A ground-state mean from energy bounds: the XY model in a field on an open chain of three sites

Each site has a spin ½ with Pauli matrices X, Y, Z, and a string is a product of these. Enclose ⟨O⟩ in any ground state, for
  (a) H = −X₁X₂ − 2X₂X₃ + Y₁Y₂ + Y₂Y₃ − 3X₁ − 5X₂ − 3X₃
    O = −Y₂Y₃
  (b) H = −X₁X₂ − 2X₂X₃ + Y₁Y₂ + Y₂Y₃ − X₁ − 2X₂ − X₃
    O = X₁
  (c) H = −2X₁X₂ − 2X₂X₃ − Y₁Y₂ − Y₂Y₃ − 2X₁ − 5X₂ − 2X₃
    O = Y₁Y₂ + Y₂Y₃

Bounds are rounded outwards (lower ones down, upper ones up). Percentages come from the rounded numbers as printed.

(a) For an upper bound, take these blocks side by side (unnormalized, with Z = 1 on ↑):
  |↑⟩ + |↓⟩ on site 1, with ⟨X₁⟩ = 1, ⟨Y₁⟩ = 0
  7|↑↑⟩ + 6|↑↓⟩ + 6|↓↑⟩ + 7|↓↓⟩ on sites 2 and 3, with ⟨X₂⟩ = ⟨X₃⟩ = 84/85, ⟨Y₂⟩ = 0, ⟨X₂X₃⟩ = 1, ⟨Y₂Y₃⟩ = −13/85
A term's mean is the product of its parts' means in the blocks. This gives ⟨H⟩ = −84/85 − 2 − 13/85 − 3 − 5·(84/85) − 3·(84/85) = −1194/85 ≤ −14.0470.

If K = H + λO has ⟨K⟩ ≥ L in every state, then in a ground state λ⟨O⟩ is at least L minus the trial energy.

For λ = 1, K = −X₁X₂ − 2X₂X₃ + Y₁Y₂ − 3X₁ − 5X₂ − 3X₃. On any set of mutually anticommuting strings P, Σ⟨P⟩² ≤ 1, because the operator Σ⟨P⟩P has the mean Σ⟨P⟩² and squares to that same number. These inequalities can be added with weights. The weighted sets
  1 × {X₁X₂}
  3 × {Y₁Y₂, X₁}
  5 × {Y₁Y₂, X₂}
  3 × {X₃}
  2 × {X₂X₃, Y₁Y₂}
add up to ⟨X₁X₂⟩² + 2⟨X₂X₃⟩² + 10⟨Y₁Y₂⟩² + 3⟨X₁⟩² + 5⟨X₂⟩² + 3⟨X₃⟩² ≤ 14. By Cauchy–Schwarz, with each squared coupling divided by its coefficient in that sum,
  ⟨K⟩² ≤ 14·(1 + 4/2 + 1/10 + 9/3 + 25/5 + 9/3) = 987/5,
so ⟨O⟩ ≥ (−√(987/5) + 14.047) ≥ −0.003.

For λ = −3/2, K = −X₁X₂ − 2X₂X₃ + Y₁Y₂ + (5/2)Y₂Y₃ − 3X₁ − 5X₂ − 3X₃. The weighted sets
  3 × {Y₁Y₂, X₁}
  2 × {X₂X₃, Y₁Y₂}
  1 × {X₁X₂, Y₂Y₃}
  5 × {Y₂Y₃, X₂}
  3 × {Y₂Y₃, X₃}
add up to ⟨X₁X₂⟩² + 2⟨X₂X₃⟩² + 5⟨Y₁Y₂⟩² + 9⟨Y₂Y₃⟩² + 3⟨X₁⟩² + 5⟨X₂⟩² + 3⟨X₃⟩² ≤ 14. By Cauchy–Schwarz,
  ⟨K⟩² ≤ 14·(1 + 4/2 + 1/5 + (25/4)/9 + 9/3 + 25/5 + 9/3) = 18767/90,
so ⟨O⟩ ≤ (√(18767/90) − 14.047)/(3/2) ≤ 0.263.

Hence −0.003 ≤ ⟨O⟩ ≤ 0.263, which is 13% of [−1, 1]. Numerically (uncertified) ⟨O⟩ ≈ 0.111.

(b) For an upper bound, take the state:
  5|↑↑↑⟩ + 4|↑↑↓⟩ + 3|↑↓↑⟩ + 4|↑↓↓⟩ + 4|↓↑↑⟩ + 3|↓↑↓⟩ + 4|↓↓↑⟩ + 5|↓↓↓⟩ on sites 1, 2 and 3, with ⟨X₁⟩ = ⟨X₃⟩ = ⟨X₁X₂⟩ = ⟨X₂X₃⟩ = 32/33, ⟨X₂⟩ = 31/33, ⟨Y₁Y₂⟩ = ⟨Y₂Y₃⟩ = −8/33
This gives ⟨H⟩ = −32/33 − 2·(32/33) − 8/33 − 8/33 − 32/33 − 2·(31/33) − 32/33 = −238/33 ≤ −7.2121.

For λ = 1, K = −X₁X₂ − 2X₂X₃ + Y₁Y₂ + Y₂Y₃ − 2X₂ − X₃. The weighted sets
  1 × {Y₁Y₂, X₂}
  2 × {X₂X₃, Y₁Y₂}
  1 × {X₁X₂, Y₂Y₃}
  1 × {Y₂Y₃, X₂}
  1 × {Y₂Y₃, X₃}
add up to ⟨X₁X₂⟩² + 2⟨X₂X₃⟩² + 3⟨Y₁Y₂⟩² + 3⟨Y₂Y₃⟩² + 2⟨X₂⟩² + ⟨X₃⟩² ≤ 6. By Cauchy–Schwarz,
  ⟨K⟩² ≤ 6·(1 + 4/2 + 1/3 + 1/3 + 4/2 + 1) = 40,
so ⟨O⟩ ≥ (−√40 + 7.2121) ≥ 0.887.

For λ = −4, K = −X₁X₂ − 2X₂X₃ + Y₁Y₂ + Y₂Y₃ − 5X₁ − 2X₂ − X₃. The weighted sets
  5 × {Y₁Y₂, X₁}
  2 × {X₂X₃, Y₁Y₂}
  1 × {X₁X₂, Y₂Y₃}
  2 × {Y₂Y₃, X₂}
  1 × {Y₂Y₃, X₃}
add up to ⟨X₁X₂⟩² + 2⟨X₂X₃⟩² + 7⟨Y₁Y₂⟩² + 4⟨Y₂Y₃⟩² + 5⟨X₁⟩² + 2⟨X₂⟩² + ⟨X₃⟩² ≤ 11. By Cauchy–Schwarz,
  ⟨K⟩² ≤ 11·(1 + 4/2 + 1/7 + 1/4 + 25/5 + 4/2 + 1) = 3509/28,
so ⟨O⟩ ≤ (√(3509/28) − 7.2121)/4 ≤ 0.996.

Hence 0.887 ≤ ⟨O⟩ ≤ 0.996, which is 5.5% of [−1, 1]. Numerically ⟨O⟩ ≈ 0.980.

(c) For an upper bound, take the state:
  4|↑↑↑⟩ + 5|↑↑↓⟩ + 5|↑↓↑⟩ + 5|↑↓↓⟩ + 5|↓↑↑⟩ + 5|↓↑↓⟩ + 5|↓↓↑⟩ + 4|↓↓↓⟩ on sites 1, 2 and 3, with ⟨X₁⟩ = ⟨X₂⟩ = ⟨X₃⟩ = ⟨X₁X₂⟩ = ⟨X₂X₃⟩ = 90/91, ⟨Y₁Y₂⟩ = ⟨Y₂Y₃⟩ = 10/91
This gives ⟨H⟩ = −2·(90/91) − 2·(90/91) − 10/91 − 10/91 − 2·(90/91) − 5·(90/91) − 2·(90/91) = −170/13 ≤ −13.0769.

For λ = 1, K = −2X₁X₂ − 2X₂X₃ − 2X₁ − 5X₂ − 2X₃. The weighted sets
  2 × {X₁}
  5 × {X₂}
  2 × {X₁X₂}
  2 × {X₃}
  2 × {X₂X₃}
add up to 2⟨X₁X₂⟩² + 2⟨X₂X₃⟩² + 2⟨X₁⟩² + 5⟨X₂⟩² + 2⟨X₃⟩² ≤ 13. By Cauchy–Schwarz,
  ⟨K⟩² ≤ 13·(4/2 + 4/2 + 4/2 + 25/5 + 4/2) = 169,
so ⟨O⟩ ≥ (−√169 + 13.0769) ≥ 0.076.

For λ = −1, K = −2X₁X₂ − 2X₂X₃ − 2Y₁Y₂ − 2Y₂Y₃ − 2X₁ − 5X₂ − 2X₃. The weighted sets
  3 × {Y₁Y₂, X₁}
  4 × {Y₁Y₂, X₂}
  3 × {X₂X₃, Y₁Y₂}
  3 × {X₁X₂, Y₂Y₃}
  4 × {Y₂Y₃, X₂}
  3 × {Y₂Y₃, X₃}
add up to 3⟨X₁X₂⟩² + 3⟨X₂X₃⟩² + 10⟨Y₁Y₂⟩² + 10⟨Y₂Y₃⟩² + 3⟨X₁⟩² + 8⟨X₂⟩² + 3⟨X₃⟩² ≤ 20. By Cauchy–Schwarz,
  ⟨K⟩² ≤ 20·(4/3 + 4/3 + 4/10 + 4/10 + 4/3 + 25/8 + 4/3) = 1111/6,
so ⟨O⟩ ≤ (√(1111/6) − 13.0769) ≤ 0.531.

Hence 0.076 ≤ ⟨O⟩ ≤ 0.531, which is 11% of [−2, 2]. Numerically ⟨O⟩ ≈ 0.223.